Inner projections for two particles on a 3-sphere, with van der Waals repulsion

Two spin-½ fermions on the surface of a 3-sphere in ℝ⁴ have H = −½(∇₁² + ∇₂²) + V, with V = 80/r⁶ along the chord r, for unit radius. E is the lowest level of symmetry ³Dᵉ, whose states are functions of r times x₁y₁ − x₂y₂.

Bounds are rounded outwards (lower ones down, upper ones up). Gaps come from the printed numbers.

Write the state as f(r) times the free state with orbital momenta 0 and 2. On f, H = 4 + K + V, and means ⟨…⟩ have the weight r⁴(4 − r²)^(3/2) on [0, 2]. Here Krᵏ = ¼k(k + 8) rᵏ − k(k + 3) rᵏ⁻², so Kr = −4/r + (9/4)r and Kr² = −10 + 5r². Its levels are 0, 5, 12, 21, … ⟨Krᵏ⟩ = 0 and ⟨r⟩ = μ = (4096/945)/π ≈ 1.379680 give ⟨r⁻¹⟩ = (9/16)μ, ⟨r²⟩ = 2, ⟨r³⟩ = (24/11)μ, ⟨r⁴⟩ = 14/3, ⟨r⁵⟩ = (768/143)μ, ⟨r⁶⟩ = 12, ⟨r⁷⟩ = (2048/143)μ, ⟨r⁸⟩ = 33, ⟨r⁹⟩ = (98304/2431)μ and ⟨r¹⁰⟩ = 286/3.

Schwarz's inequality gives V ≥ |g⟩⟨g|/⟨g²/V⟩ for any g. Choosing g = (K − ε)f makes this weaker repulsion solvable: it lifts as many of K's levels above ε as the quadratic form G = ⟨fg⟩ + ⟨g²/V⟩ has negative directions. Try f = 1, with Kf = 0 and 1/V = r⁶/80:
⟨r⁶f²⟩ = ⟨r⁶⟩ = 12.
So G = (3/20)ε² − ε, negative from 0 to 6.667. K's next level is 5, so this proves only E − 4 ≥ 5.

At ε = 6.141, two levels must be lifted:
f = 1 − 0.3322r − 0.1649r²
g = 1.3288/r − 4.492 + 1.2925902r + 0.1881509r²
⟨fg⟩ ≈ −0.3379
⟨g²/V⟩ ≈ 0.1679;
f = 1 − 2.557r + 1.509r²
g = 10.228/r − 21.231 + 9.949287r − 1.721769r²
⟨fg⟩ ≈ −1.603579
⟨g²/V⟩ ≈ 1.603486.
G ≈ [[−0.1700, 8.11×10⁻⁶], [8.11×10⁻⁶, −0.000093]] is negative definite, so E − 4 ≥ 6.141. Bazley's projection on 1, 2, 4, 8 and 16 of K's eigenfunctions gives 5.000, 5.871, 6.2214, 6.224904 and 6.224957834.

Building f from the first n of 1, r, r², …, with Rayleigh–Ritz in r, r², r³, …, encloses E − 4. Gaps are relative to V's shift of this level, about 6.22.
n | lower | upper | gap | time
2 | 4.99 | 9.71 | 76% | 10 ms
3 | 6.14 | 6.49 | 5.6% | 20 ms
4 | 6.214 | 6.250 | 0.58% | 20 ms
6 | 6.2238 | 6.2270 | 0.051% | 20 ms
8 | 6.22483 | 6.22521 | 0.0061% | 40 ms
12 | 6.2249566 | 6.2249641 | 0.00012% | 80 ms
16 | 6.22495782 | 6.22495794 | 1.9×10⁻⁶% | 0.11 s
24 | 6.22495785178 | 6.22495785192 | 2.3×10⁻⁹% | 0.25 s
So 10.22495785178 ≤ E ≤ 10.22495785192.